Weighted clusters for the mixed-field Ising antiferromagnet on a bond-depleted triangular lattice, J = (1, 0.8), g = 4, h = 1

Spins 1/2 with Pauli matrices X, Y, Z sit on an infinite triangular lattice with 1/4 of its bonds removed. Its 2D cell has four sites (A1 to A3, B), and A2(1,0) is A2 shifted by (1,0) cells. Each cell's nine bonds form two symmetry classes:
class 1, J₁ = 1: A1–A2, A1–A2(1,0), A1–A3, A1–A3(0,1), A2–A3, A2–A3(−1,1) (making a connected net)
class 2, J₂ = 0.8: A1–B(0,1), A2–B, A3–B(1,0) (making three-arm stars)
H = Σ J ZᵢZⱼ − h Σ Xᵢ − g Σ Zᵢ counts each bond once, with g = 4 and h = 1. Bound the ground-state energy per site, e.

Bounds are rounded outwards (lower ones down, upper ones up). Unless stated otherwise, gaps and percentages come from the printed numbers.

Let z₁, z₂ be the means of ⟨ZZ⟩ over each class, x(A), x(B) those of ⟨X⟩ over each letter's sites and m(A), m(B) those of ⟨Z⟩ over each letter's sites. Then e = 1.5 z₁ + 0.6 z₂ − 0.75 x(A) − 0.25 x(B) − 3m(A) − m(B). A site's X term anticommutes with its half of its bonds plus its Z term, of norm 6.4 at an A site and 5.2 at a B site. Their squares add, so e ≥ −(3/4)√(1² + 6.4²) − (1/4)√(1² + 5.2²) ≥ −6.1821.

Any state bounds e from above. These repeat a unit along the given cell vectors, perhaps with commuting or disjoint gates on top, so that interval arithmetic can evaluate them on the infinite lattice.
optimized unit | repeated by | e ≤
twelve unentangled spins | (1,1) (1,−2) | −2.5736
four spins with 9 commuting gates exp(−iθSᶻSᶻ), one a bond, in local axes | (1,0) (0,1) | −2.6259
one 16-site cluster | (2,0) (0,2) | −2.6242
one 16-site cluster joined by two 4-site, two 3-site and one 2-site gate | (2,0) (0,2) | −2.6490

For Anderson's cluster bound, spread one cell's total couplings, 6 for z₁, 2.4 for z₂, −3 for x(A), −1 for x(B), −12 for m(A) and −4 for m(B), over the matching terms in a cluster, to make an operator W. Averaged over its symmetry copies, ⟨W⟩ = 4e in the ground state, so e ≥ λ/4 for its lowest eigenvalue λ. The weights can be tuned, and other terms added with weights that cancel over equivalent places, since neither changes that average. These are five of 46 clusters tried with tuned weights, each the best trade-off of bound and simplicity in its size range, except IV, picked as a weaker contrast:
I, a class-1 bond with three of its seven neighbours: A1, A2, A3, B(0,1), A3(−1,1)
II, A1 with its five neighbours and one further site: A1, B(0,1), A3, A2(1,0), B(1,0), A2, A3(0,1)
III, a square with five of its eight neighbours: A1, A3, B(1,0), A2(1,0), A1(1,−1), A2, A3(0,1), A1(1,0), A1(0,−1)
IV, a class-1 hexagon with three of its ten neighbours: A1, A2, A3(−1,1), A1(−1,1), A2(0,1), A3(0,1), B, B(1,1), B(−1,2)
V, B with its three neighbours and seven further sites: B, A1(0,−1), A2, A3(−1,0), A1(−1,0), A3, A2(0,−1), A2(−1,0), A3(−1,1), A1, A1(−1,−1)

The table has certified lower bounds on e, with the number of free weights in brackets. The gap is from a row's best bound to the best trial state's energy, relative to that energy's magnitude, 2.6490.
cluster | sites | bonds by class | equal weights | tuned weights | added pair terms | added three-site terms | gap | seconds
I | 5 | 4+2 | −2.8855 | −2.7080 (10) | −2.6827 (27) | −2.6825 (57) | 1.3% | 0.2
II | 7 | 6+3 | −3.2780 | −2.6829 (9) | −2.6731 (31) | −2.6729 (81) | 0.90% | 1
III | 9 | 8+3 | −3.5731 | −2.6767 (12) | −2.6666 (58) | not run | 0.66% | 2
IV | 9 | 6+3 | −3.2565 | −2.7969 (2) | none free | none free | 5.6% | 0.3
V | 11 | 14+3 | −3.5639 | −2.6653 (17) | −2.6575 (104) | not run | 0.32% | 17
On V, tuned weights close 98% of the gap from −3.5639 and added pair terms 0.85%. The 7 sites of II beat the 9 of IV by 0.124.

Number the sites of III from 1 to 9. Each row's terms share its weight evenly.
for | terms | equal weight | mean in a ground state of that W | tuned weight
z₁ | 1–2, 1–4 | 1.5 | −0.937 | 2.508
z₁ | 1–6, 1–7 | 1.5 | 0.936 | 2.103
z₁ | 2–6, 4–7 | 1.5 | −0.938 | 1.055
z₁ | 2–9, 4–8 | 1.5 | −0.953 | 0.334
z₂ | 2–3, 3–4 | 1.6 | −0.946 | 1.666
z₂ | 3–5 | 0.8 | 0.866 | 0.734
x(A) | 1 | −0.375 | 0.252 | −1.85
x(A) | 2, 4 | −0.75 | 0.255 | −0.836
x(A) | 5 | −0.375 | 0.465 | 0
x(A) | 6, 7 | −0.75 | 0.247 | −0.303
x(A) | 8, 9 | −0.75 | 0.167 | −0.011
x(B) | 3 | −1 | 0.204 | −1
m(A) | 1 | −1.5 | 0.967 | −4.193
m(A) | 2, 4 | −3 | −0.966 | −4.644
m(A) | 5 | −1.5 | 0.885 | −0.693
m(A) | 6, 7 | −3 | 0.969 | −2.235
m(A) | 8, 9 | −3 | 0.986 | −0.235
m(B) | 3 | −4 | 0.979 | −4
Equal weights let m(A) be −0.966 on site 2 but 0.986 on the equivalent site 8. Tuning gives these two terms the weights −2.3 and −0.12, and both means become 0.481 in a mixture of the tuned W's lowest states. With these rounded weights, interval Cholesky factorization proves W ≥ −10.7067, so e ≥ −2.6767.

That optimum still tells apart operators that the lattice makes equivalent. Added terms equalize the sets (a), (b) and (c) in turn, each the best of up to four tried, using seven of the 46 further free weights.
set | added terms | mean just before its turn | weight
(a) | Y₁Y₈, Y₁Y₉ | −0.008 | 0.131
(a) | Y₂Y₇, Y₄Y₆ | −0.110 | −0.131
(a) | Y₅Y₈, Y₅Y₉ | 0.234 | 0
(b) | Z₁Z₈, Z₁Z₉ | 0.314 | 0.047
(b) | Z₂Z₇, Z₄Z₆ | 0.211 | −0.047
(b) | Z₅Z₈, Z₅Z₉ | 0.096 | 0
(c) | X₁X₂, X₁X₄ | 0.527 | 0.022
(c) | X₁X₆, X₁X₇ | 0.525 | −0.173
(c) | X₄X₇, X₂X₆ | 0.573 | 0.31
(c) | X₄X₈, X₂X₉ | 0.488 | −0.159
The 18 earlier weights are now 2.525, 2.33, 0.935, 0.21, 1.6, 0.8, −1.881, −0.774, 0, −0.429, 0.084, −1, −4.513, −4.255, −0.754, −2.277, −0.201, −4. With this rounding, W ≥ −10.6824, so e ≥ −2.6706, a gain of 0.0061. With unrounded weights, the three steps bring 35.9%, 18.5% and 45.6% of the gain. The table's −2.6666 comes from a separate certificate, with all 58 free weights tuned to seven decimals.

The best lower bound is the table's entry for V with added pair terms, whose certificate isn't printed. So −2.6575 ≤ e ≤ −2.6490, which is 0.0754 to 0.0839 below the unentangled state's −2.5736. Diagonalizing 16 sites with periods (2,−2) (1,1) gives an uncertified −2.6561.
uncertified mean | optimum of cluster V | best trial state | difference × coefficient in e
z₁ | 0.0919 | 0.1348 | 0.0644
z₂ | 0.4388 | 0.4598 | 0.0126
x(A) | 0.7210 | 0.7405 | −0.0146
x(B) | 0.3770 | 0.3758 | 0.0003
m(A) | 0.5017 | 0.5189 | −0.0516
m(B) | 0.9185 | 0.9211 | −0.0026
The last column adds up to 0.0085, which is cluster V's gap.

Retuning cluster V, without added terms, at other values of g gives these bounds, beside some of its uncertified means:
g | e ≥ | m(A) | m(B)
1 | −1.5601 | 0.19 | 0.02
2 | −1.7704 | 0.26 | 0.36
3 | −2.1412 | 0.34 | 0.78
5 | −3.3446 | 0.70 | 0.95
6 | −4.1690 | 0.85 | 0.97
8 | −6.0341 | 0.96 | 0.98
Used as a trial state at another g, the original ground state has energy e + (−0.75 m(A) − 0.25 m(B))(g − 4), which can't be below that row's bound. Since e ≤ −2.6490, g = 5 gives 0.75 m(A) + 0.25 m(B) ≤ (−3.3446 + 2.6490)/(−1) ≤ 0.696 and g = 3 gives 0.75 m(A) + 0.25 m(B) ≥ (−2.1412 + 2.6490)/1 ≥ 0.507.